14 + 1 unequal charges on the sphere S² with the inverse-cube repulsion 1/r³

15 classical particles lie on the unit sphere in ℝ³: 14 of kind A with charge q = 1 and 1 of kind B with charge q = 10. A pair at chord distance r has the energy qq′ times 1/r³. Enclose the lowest total energy E₀.

Bounds are rounded outwards (lower ones down, upper ones up). Unless stated otherwise, gaps come from the printed bounds, and shares of the gap are rounded so that they add up.

With t = x·y = 1 − r²/2, two unit charges have f(t) = 1/(2 − 2t)^(3/2). The zonal polynomials of S² are P₁ = t, P₂ = (3t² − 1)/2, P₃ = (5t³ − 3t)/2, P₄ = (35t⁴ − 30t² + 3)/8, … By the addition theorem, Σ_ij z_i z_j P_k(t_ij) ≥ 0 for any weights z.

First take z = q. Then any h = Σ c_k P_k ≤ f with c₁, c₂, … ≥ 0 gives E₀ ≥ [576c₀ − 114h(1)]/2, as Σq = 24 and Σq² = 114. That is the Delsarte–Yudin problem for M = 96/19 ≈ 5.053 equal particles. If their low multipoles vanished, a particle's partners would have Σ t^j = M⟨t^j⟩ − 1, with the uniform average ⟨t^j⟩, that is −1, 0.6842, −1, … The best h of degree m touches f at the nodes t of their Gauss or Radau rule, with weights w, and proves 57 Σ w f. The table uses the unrounded t and w.
m | t (w) | f(t) | lower bound
1 | −0.247 (4.05) | 0.2540 | 58.6
2 | −1 (0.65), −3/29 (3.4) | 0.1250, 0.3050 | 63.8

A single h touches f at the same t for all pairs, whatever their charges. Instead give pairs of the kinds a and b their own h_ab = c_ab + Σ G_k[a, b] P_k ≤ f. If the matrices G_k are positive semidefinite, each multipole term T_k = ½ Σ_ij q_i q_j G_k[a_i, a_j] P_k(t_ij) is nonnegative, and E is a constant plus Σ_pairs qq′(f − h_ab) + Σ T_k. A certificate of degree 4, checked in interval arithmetic, is
h_AA = 0.85622 + 1.5945 P₁ + 1.4072 P₂ + 0.9069 P₃ + 0.3627 P₄
h_AB = 0.50359 + 0.6135 P₁ + 0.2803 P₂ + 0.0357 P₃ − 0.0295 P₄
The lone B has no pair of its own, and G_k[B, B] = 0.2361, 0.0559, 0.0015, 0.0024. The G_k pass an exact positivity test, with determinants 7.9×10⁻⁵, 9.4×10⁻⁵, 8.6×10⁻⁵, 2.3×10⁻⁷. The constant is qq′c_ab for each pair, less ½q² Σ_k G_k[a, a] for each particle:
E₀ ≥ 91 × 0.85622 + 140 × 0.50359 − 7 × 4.2713 − 50 × 0.2959 = 103.72452.

Semidefinite programs give the best certificates. The middle columns are the dual optimum's nearest shell with at least 0.05 partners, as t (partners), and are uncertified.
degree | A around A | A around B | lower bound | seconds
1 | 0.036 (13) | −0.324 (14) | 66.4 | 0.04
2 | 0.333 (10.14) | −0.175 (11.4) | 83.4 | 0.1
4 | 0.579 (5.74) | 0.069 (8.11) | 103.74 | 0.2
5 | 0.621 (4.8) | 0.147 (6.82) | 107.50 | 0.1
6 | 0.628 (4.6) | 0.153 (6.8) | 107.989 | 0.2
10 | 0.629 (4.57) | 0.151 (6.82) | 108.042 | 0.3
18 | 0.63 (4.54) | 0.15 (6.83) | 108.072 | 0.6

The best of 800 numerical descents (point group Cs) has its nearest pairs in these ranges (up to four in a row).
pairs | t (partners) | energy of all such pairs
A around A | 0.69 to 0.59 (4), 0.53 (0.29), 0.42 (0.29), 0.27 (0.29) | 65.459
A around B | 0.17 to 0.14 (7), −0.56 to −0.63 (6), −1 (1) | 43.274
So 108.072 ≤ E₀ ≤ 108.733. Relative to the upper bound, the gap is 41% with a single h of degree 2, and with matrices 39% at degree 1, 23% at 2, 4.6% at 4, 1.1% at 5, 0.68% at 6, 0.64% at 10 and 0.61% at 18.

From unrounded values, the last gap comes from f − h on AA pairs (62%), T₉ (12%), T₁₀ (8%), T₅ (4%) and other terms, each no larger (14% in all). In the degree-18 certificate, the top eigenvectors of G₁, G₂, …, times the charges, weight a B 3.66, 1.92, 0.39, −0.74, −1.33, −1.15 times as much as an A, against the charge ratio 10.